Ground-state bootstrap of coupled anharmonic modes

On the whole of ℝ³, with ħ = 1, H = ½(p_x² + p_y² + p_z²) + V and
  V = −x² + 0.1x⁴ + 0.5y⁴ + 2z² + 0.1z⁴ + 0.5x²z² + 0.25xy − 0.25xyz + 0.5y²z².
Bound the ground energy E₀ on both sides.

Bounds, including derived ones, are rounded outwards (lower ones down, upper ones up). Widths and growth factors come from the printed numbers.

The ground state is invariant under (x, y) → (−x, −y). The partial derivatives of V are
  V_x = 0.4x³ + xz² − 0.25yz − 2x + 0.25y
  V_y = 2y³ + yz² − 0.25xz + 0.25x
  V_z = x²z + y²z + 0.4z³ − 0.25xy + 4z
Stationarity, ⟨[H, O]⟩ = 0, gives
  O = xp_x: ⟨p_x²⟩ = 0.4⟨x⁴⟩ + ⟨x²z²⟩ − 0.25⟨xyz⟩ − 2⟨x²⟩ + 0.25⟨xy⟩
  O = yp_y: ⟨p_y²⟩ = 2⟨y⁴⟩ + ⟨y²z²⟩ − 0.25⟨xyz⟩ + 0.25⟨xy⟩
  O = zp_z: ⟨p_z²⟩ = ⟨x²z²⟩ + ⟨y²z²⟩ + 0.4⟨z⁴⟩ − 0.25⟨xyz⟩ + 4⟨z²⟩
  O = p_z: ⟨x²z⟩ + ⟨y²z⟩ + 0.4⟨z³⟩ − 0.25⟨xy⟩ + 4⟨z⟩ = 0
  O = xp_y − yp_x: −0.4⟨x³y⟩ + 2⟨xy³⟩ − 0.25⟨x²z⟩ + 0.25⟨y²z⟩ + 0.25⟨x²⟩ + 2⟨xy⟩ − 0.25⟨y²⟩ = 0
So E₀ = ⟨ε⟩, with ε = 0.3x⁴ + 1.5x²z² + 1.5y⁴ + 1.5y²z² + 0.3z⁴ − 0.625xyz − 2x² + 0.5xy + 4z².

Every state has ⟨O†O⟩ ≥ 0, and the ground state also has ⟨O†[H, O]⟩ ≥ 0, as O cannot lower its energy. For O = ∂_x + W, with a polynomial W, these are ⟨P⟩ ≥ 0 and ⟨N⟩ ≥ 0, where
  P = xV_x + W² − W_x, N = ½V_xx − 2WV_x + 0.5|∇W|², and likewise in the other variables.

From below:
  O = ∂_x + 0.1x + 0.2y: P₁ = 0.4x⁴ + x²z² − 0.25xyz − 1.99x² + 0.29xy + 0.04y² − 0.1
  O = ∂_y + 0.2x + 1.1y − 0.2xz: P₂ = 0.04x²z² + 2y⁴ + y²z² − 0.08x²z − 0.69xyz + 0.04x² + 0.69xy + 1.21y² − 1.1
  O = ∂_z + 2.5z: P₃ = x²z² + y²z² + 0.4z⁴ − 0.25xyz + 10.25z² − 2.5
  ε − 0.5P₁ − 0.5P₂ − 0.5P₃ = 0.1x⁴ + 0.48x²z² + 0.5y⁴ + 0.5y²z² + 0.1z⁴ + 0.04x²z − 0.03xyz − 1.025x² + 0.01xy − 0.625y² − 1.125z² + 1.85
This equals −1.36 + Σ vᵀGv, where the positive pivots of G's Gaussian elimination show that it is a sum of squares:
  v = (z², y², x², 1), G = [0.1, 0.0685, 0.093, −0.5625; 0.0685, 0.5, 0, −0.385; 0.093, 0, 0.1, −0.5245; −0.5625, −0.385, −0.5245, 3.21], pivots ≈ 0.10, 0.45, 0.0046, 0.046
  v = (yz, xz, y, x), G = [0.363, 0, 0, −0.0033; 0, 0.294, −0.0117, 0.02; 0, −0.0117, 0.145, 0.005; −0.0033, 0.02, 0.005, 0.024], pivots ≈ 0.36, 0.29, 0.14, 0.022
Hence E₀ ≥ −1.36.

From above:
  O = ∂_x + 0.6x: N₄ = −0.48x⁴ − 1.2x²z² + 0.3xyz + 3x² − 0.3xy + 0.5z² − 0.82
  O = ∂_y + 2.1y: N₅ = −8.4y⁴ − 4.2y²z² + 1.05xyz − 1.05xy + 3y² + 0.5z² + 2.205
  O = ∂_z + 2.6z: N₆ = −5.2x²z² − 5.2y²z² − 2.08z⁴ + 1.3xyz + 0.5x² + 0.5y² − 20.2z² + 5.38
  −ε − 0.63N₄ − 0.26N₅ − 0.2N₆ = 0.0024x⁴ + 0.296x²z² + 0.684y⁴ + 0.632y²z² + 0.116z⁴ − 0.097xyz + 0.01x² − 0.038xy − 0.88y² − 0.405z² − 1.1327
This equals −1.5 + Σ vᵀGv:
  v = (z², y², xy, x², 1), G = [0.116, 0.266, 0.01, −0.002, −0.2025; 0.266, 0.684, 0, −0.01, −0.46; 0.01, 0, 0.02, 0, −0.019; −0.002, −0.01, 0, 0.0024, 0.005; −0.2025, −0.46, −0.019, 0.005, 0.3673], pivots ≈ 0.12, 0.074, 0.012, 0.0018, 0.012
  v = (yz, xz, y), G = [0.1, −0.01, 0; −0.01, 0.3, −0.0485; 0, −0.0485, 0.04], pivots ≈ 0.10, 0.30, 0.032
Hence E₀ ≤ 1.5.

Give weight 1 to x, y and z and weight 2 to each momentum. Both conditions, for all O up to a total weight, and stationarity, for products of two such O, form a semidefinite program in the moments. Its least and greatest ⟨H⟩ bound E₀, and its duals are checked exactly. The width between the bounds is relative to the zero-point energy, E₀ − min V ≈ 3.14.

constraints | free moments | lower | upper | width | seconds
⟨V⟩ with position moments only | 18 | −2.7849 | none | — | 0.03
weight 2, without ⟨O†[H, O]⟩ ≥ 0 | 16 | −1.00 | none | — | 0.04
weight 2 (13 operators) | 24 | −1.00 | 1.37 | 0.75 | 0.06
weight 3 (32 operators) | 68 | 0.25 | 1.03 | 0.25 | 0.4
weight 4 (71 operators) | 135 | 0.3499 | 0.51 | 0.051 | 4
weight 5 (140 operators) | 274 | 0.35769 | 0.379 | 0.0068 | 67

Trial states give E₀ ≤ 0.386 (Hartree product) and E₀ ≤ 0.35838 (24 oscillator states a variable). The bootstrap's upper bound passes the first at weight 5.

With constraints left out at weight 3, each bound's distance from the opposite end of the best interval, [0.35769, 0.35838], grows by the factor in brackets:

restriction | lower | upper
momenta appear in no product | 0.02 (×3.1) | 1.29 (×1.4)
no O above weight 2 mixes variables | −0.14 (×4.6) | 1.15 (×1.2)
no O above weight 2 mixes three variables | 0.25 (×1.0) | 1.03 (×1.0)
⟨O†[H, O]⟩ ≥ 0 only to weight 2, stationarity kept | −1.00 (×13) | 1.37 (×1.5)
no O of weight 3 acts on z | −0.13 (×4.5) | 1.16 (×1.2)

The same constraints bound other means. The further columns are uncertified.

mean of | certified at weight 3 | a loose optimum at weight 2, without ⟨O†[H, O]⟩ ≥ 0 | Hartree product state
z | [−0.019, 0.002] | −0.023 | −0.013
x² | [1.6, 4.3] | 4.957 | 4.03
y² | [0.345, 0.408] | 0.62 | 0.39
z² | [0.169, 0.210] | 0.20 | 0.17
xy | [−0.54, −0.12] | −0.91 | −0.45
y²z² | [0.062, 0.084] | 0.00033 | 0.067
x²z² | [0.27, 0.71] | 0.0027 | 0.69
x⁴ | [7, 22] | 25.53 | 20.78
p_x² | [0.16, 0.89] | 0.069 | 0.82

The loose optimum has ⟨x⁴⟩/⟨x²⟩² = 1.04, while the true ratio is in [0.3, 8.6]. The covariance of x and y is in [−0.54, −0.12], so they are anticorrelated. The harmonic approximation min V + ½Σω, with min V ≈ −2.785 and ω ≈ 1.61, 2.07, 3.11, gives 0.61, which is provably too high.